A ladder of bounds on the lowest ¹A₁, ³B₂ and ¹B₂ levels of B₃¹³⁺ (isosceles triangle with apex angle 90°, R = 1 bohr)

Two electrons move in the continuum around fixed nuclei: B(1) and B(3) are each a distance R from B(2), at an angle of 90°, where R = 1. In atomic units Ĥ = h₁ + h₂ + 1/r₁₂, with h = −∇²/2 − 5/r_B(1) − 5/r_B(2) − 5/r_B(3). Energies omit the nuclear repulsion, 2·25/1 + 25/1.4142 ≈ 67.678. The point group is C2v, with B(1) at (0, 0.71, −0.24), B(2) at (0, 0, 0.47) and B(3) at (0, −0.71, −0.24). In each of the sectors ¹A₁ (totally symmetric), ³B₂ (transforming like y) and ¹B₂, the levels are E₀ ≤ E₁ ≤ …, with each multiplet counted once. Enclose E₀.

Bounds are rounded outwards (lower ones and ρ down, upper ones up). Percentage gaps come from the printed numbers.

The simplest bound unites the centres. With the hydrogen-like g_A = −∇²/2 − 15/r_A, h = (1/3)g_B(1) + (1/3)g_B(2) + (1/3)g_B(3), so dropping the repulsion and filling each g's shells gives at least −225 for singlets (1s²) and −140.625 for triplets (1s 2s). The states of h below −5.74 are counted by the eigenvalues above 1 of its Birman–Schwinger kernel. Expanding that in 1950 Sturmians, with a bound on the rest, shows that eigenvalue number 26 is at most 0.982, so there are only 25: 11×a₁ + 6×b₂ + 5×b₁ + 3×a₂. Gaussian orbitals |i⟩ approximate those, and 2×b₁ + 4×b₂ + 5×a₁ + a₂ more allow for correlation. Bounds on their residuals prove h ≥ Σ eᵢ|i⟩⟨i| − 5.74(1 − P), where P projects on all 37. These are the main ones used below, with their radius about the centre of charge, their mean inverse distance from each kind of centre (which shows where they sit) and their e:

orbital | √⟨r²⟩ | ⟨1/r_B(1)⟩ | ⟨1/r_B(2)⟩ | e
1a₁ | 0.582 | 1.34 | 4.09 | −22.984
1b₂ | 0.789 | 2.88 | 1.04 | −21.101
2a₁ | 0.756 | 2.52 | 2.02 | −20.838
3a₁ | 0.722 | 1.45 | 1.49 | −12.836
2b₂ | 0.87 | 1.22 | 1.61 | −11.805

¹A₁ has 16·17/2 (a₁⊗a₁) + 10·11/2 (b₂⊗b₂) + 7·8/2 (b₁⊗b₁) + 4·5/2 (a₂⊗a₂) = 229 configurations. ³B₂ has 16·10 (a₁⊗b₂) + 7·4 (b₁⊗a₂) = 188 configurations. ¹B₂ has 16·10 (a₁⊗b₂) + 7·4 (b₁⊗a₂) = 188 configurations. Without repulsion a configuration has its bare energy, the sum of its e. A state with an electron outside P is only known to lie above −22.984 − 5.74 = −28.724, a ceiling on every bound from these orbitals. Bazley's projection restores part of the repulsion: by Cauchy–Schwarz, 1/r₁₂ is at least the operator that is (Q r₁₂ Q)⁻¹ on a set Q of configurations and 0 elsewhere, so that replacement lowers every level.

Alone in Q, a configuration is lifted by 1/⟨r₁₂⟩, which is less than its true ⟨1/r₁₂⟩, while the others stay at their bare energies. The lowest few are:

sector | configuration | bare | ⟨r₁₂⟩ | bare + 1/⟨r₁₂⟩ | ⟨1/r₁₂⟩
¹A₁ | (1a₁)² | −22.984 − 22.984 = −45.968 | 0.6190 | −44.35 | 2.40
¹A₁ | 1a₁ 2a₁ | −22.984 − 20.838 = −43.822 | 0.7881 | −42.55 | 2.06
¹A₁ | (1b₂)² | −21.101 − 21.101 = −42.202 | 0.9235 | −41.12 | 1.96
¹A₁ | (2a₁)² | −20.838 − 20.838 = −41.676 | 0.9474 | −40.62 | 1.73
³B₂ | 1a₁ 1b₂ | −22.984 − 21.101 = −44.085 | 1.087 | −43.17 | 1.00
³B₂ | 1b₂ 2a₁ | −21.101 − 20.838 = −41.939 | 1.331 | −41.19 | 0.805
³B₂ | 1a₁ 2b₂ | −22.984 − 11.805 = −34.789 | 0.9060 | −33.69 | 1.32
³B₂ | 1b₂ 3a₁ | −21.101 − 12.836 = −33.937 | 1.001 | −32.94 | 1.20
¹B₂ | 1a₁ 1b₂ | −22.984 − 21.101 = −44.085 | 0.8880 | −42.96 | 1.47
¹B₂ | 1b₂ 2a₁ | −21.101 − 20.838 = −41.939 | 0.5701 | −40.18 | 2.73
¹B₂ | 1a₁ 2b₂ | −22.984 − 11.805 = −34.789 | 0.8446 | −33.61 | 1.63
¹B₂ | 1b₂ 3a₁ | −21.101 − 12.836 = −33.937 | 0.9231 | −32.85 | 1.45

With Q made of all configurations of the lowest orbitals (46 s in all), each sector's first two levels are bounded as follows:

orbitals | size of Q in ¹A₁ | E₀ ≥ | E₁ ≥ | size of Q in ³B₂ | E₀ ≥ | E₁ ≥ | size of Q in ¹B₂ | E₀ ≥ | E₁ ≥
1 | 1 | −44.353 | −43.822 | 0 | −44.085 | −41.939 | 0 | −44.085 | −41.939
2 | 2 | −44.334 | −43.822 | 1 | −43.166 | −41.939 | 1 | −42.959 | −41.939
3 | 4 | −44.247 | −42.210 | 2 | −43.158 | −41.172 | 2 | −42.910 | −39.851
4 | 7 | −44.239 | −42.188 | 3 | −43.146 | −41.167 | 3 | −42.910 | −39.809
6 | 10 | −44.228 | −42.184 | 6 | −43.133 | −41.161 | 6 | −42.894 | −39.779
9 | 20 | −44.199 | −42.128 | 11 | −43.129 | −41.159 | 11 | −42.885 | −39.759
13 | 35 | −44.192 | −42.107 | 26 | −43.121 | −41.147 | 26 | −42.869 | −39.709
25 | 108 | −44.179 | −42.087 | 81 | −43.117 | −41.146 | 81 | −42.863 | −39.679
31 | 163 | −44.165 | −42.049 | 135 | −43.108 | −41.135 | 135 | −42.846 | −39.585
37 | 229 | −44.110 | −41.962 | 188 | −43.102 | −41.134 | 188 | −42.831 | −39.464

For a normalized ψ of K symmetrized correlated Gaussians, λ = ⟨Ĥ⟩ is an upper bound and r = (Ĥ − λ)ψ is the residual. If λ < ρ ≤ E₁, then (Ĥ − E₀)(Ĥ − ρ) ≥ 0, which gives Temple's E₀ ≥ λ − ‖r‖²/(ρ − λ). Even with half its kinetic energy, h is certified to stay above −42. So with T the electrons' kinetic energy and any s > 0, Ĥ + c ≥ (T + s)/2 for c = 84 + s/2. Dividing the product by Ĥ + c discounts the residual's short wavelengths, and gives the weighted bound E₀ ≥ λ − μ(ρ + c)/(ρ − λ) for a certified μ ≥ 2⟨r|(T + s)⁻¹|r⟩. Both norms are rounded up far enough to cover the rounding of λ.

¹A₁ has ρ = −41.97, s = 20 and c = 94:

K | λ | ‖r‖² | μ | Temple's bound | weighted bound | seconds
4 | −42.950 | 300 | 1.62 | −349.1 | −128.959 | 0.3
8 | −43.646 | 212 | 0.438 | −170.2 | −57.244 | 0.6
16 | −43.908 | 142 | 0.145 | −117.2 | −47.801 | 1.1
32 | −43.965 | 75.2 | 0.0270 | −81.7 | −44.670 | 2.5
64 | −43.9762 | 29.5 | 0.00304 | −58.7 | −44.0551 | 6.3
128 | −43.97752 | 11.2 | 0.000254 | −49.56 | −43.98411 | 22
256 | −43.977615 | 3.86 | 3.28×10⁻⁵ | −45.91 | −43.978466 | 72

In the last row ρ − λ = 2.007615, so the weighted bound subtracts 3.28×10⁻⁵·52.03/2.007615 ≤ 0.000851.

³B₂ has ρ = −41.14, s = 20 and c = 94:

K | λ | ‖r‖² | μ | Temple's bound | weighted bound | seconds
4 | −42.163 | 338 | 1.53 | −372.6 | −121.221 | 0.2
8 | −42.823 | 242 | 0.415 | −186.7 | −55.858 | 0.4
16 | −42.983 | 127 | 0.0741 | −111.9 | −45.109 | 1.1
32 | −43.017 | 57.6 | 0.0101 | −73.8 | −43.302 | 2.1
64 | −43.0209 | 19.7 | 0.00115 | −53.5 | −43.0533 | 7.0
128 | −43.02139 | 9.70 | 0.000119 | −48.18 | −43.02474 | 22
256 | −43.021430 | 3.63 | 1.52×10⁻⁵ | −44.96 | −43.021858 | 84

In the last row ρ − λ = 1.881430, so the weighted bound subtracts 1.52×10⁻⁵·52.86/1.881430 ≤ 0.000428.

¹B₂ has ρ = −39.47, s = 20 and c = 94:

K | λ | ‖r‖² | μ | Temple's bound | weighted bound | seconds
4 | −42.130 | 312 | 1.05 | −159.5 | −63.655 | 0.3
8 | −42.582 | 206 | 0.299 | −108.8 | −47.822 | 0.6
16 | −42.708 | 107 | 0.0572 | −75.8 | −43.672 | 1.1
32 | −42.734 | 48.5 | 0.00909 | −57.6 | −42.886 | 2.6
64 | −42.7375 | 21.2 | 0.00113 | −49.23 | −42.7564 | 7.5
128 | −42.73795 | 7.50 | 0.000112 | −45.04 | −42.73982 | 21
256 | −42.737994 | 3.36 | 1.42×10⁻⁵ | −43.77 | −42.738231 | 75

In the last row ρ − λ = 3.267994, so the weighted bound subtracts 1.42×10⁻⁵·54.53/3.267994 ≤ 0.000237.

Here are the lower bounds together. In brackets is each one's gap to the best upper bound, relative to the ionization energy (the ion's ground energy, from a separate trial function, less this level's upper bound: −22.961 + 43.977 = 21.016 for ¹A₁, −22.961 + 43.021 = 20.060 for ³B₂, −22.961 + 42.737 = 19.776 for ¹B₂).

method | ¹A₁ | ³B₂ | ¹B₂
united centres | −225 (861%) | −140.625 (487%) | −225 (922%)
bare | −45.968 (9.5%) | −44.085 (5.3%) | −44.085 (6.8%)
Bazley, one configuration | −44.353 (1.8%) | −43.166 (0.72%) | −42.959 (1.1%)
Bazley, 37 orbitals | −44.110 (0.63%) | −43.102 (0.40%) | −42.831 (0.47%)
Temple | −45.91 (9.2%) | −44.96 (9.7%) | −43.77 (5.2%)
weighted | −43.978466 (0.0040%) | −43.021858 (0.0021%) | −42.738231 (0.0012%)
E₀ ∈ | [−43.978466, −43.977615] | [−43.021858, −43.021430] | [−42.738231, −42.737994]

³B₂ − ¹A₁ is in [0.955757, 0.957036], and the first row whose bound on ³B₂ proves that order is "Bazley, one configuration". ¹B₂ − ¹A₁ is in [1.239384, 1.240472], and the first row whose bound on ¹B₂ proves that order is "Bazley, one configuration". Adding at least 67.677 for the centres puts ¹A₁ above 23.698, at least 48.698 above separated ground-state B⁴⁺ + B⁴⁺ + B⁵⁺ (−25/2 − 25/2 = −25). Adding at least 67.677 for the centres puts ³B₂ above 24.655, at least 49.655 above separated ground-state B⁴⁺ + B⁴⁺ + B⁵⁺. The lowest triplet is ³B₂, as the same methods give ³A₁ ≥ −42.773, ³B₁ ≥ −34.331 and ³A₂ ≥ −32.625. The last trial functions have these means, which are not bounds (Σ runs over the electrons, and equivalent centres are averaged):

state | kinetic energy | r₁₂ | 1/r₁₂ | Σ1/r_B(1) | Σ1/r_B(2)
¹A₁ | 20.268 | 0.865 | 1.555 | 3.430 | 6.301
³B₂ | 23.649 | 1.11 | 0.976 | 4.292 | 4.945
¹B₂ | 24.628 | 0.989 | 1.162 | 3.986 | 5.734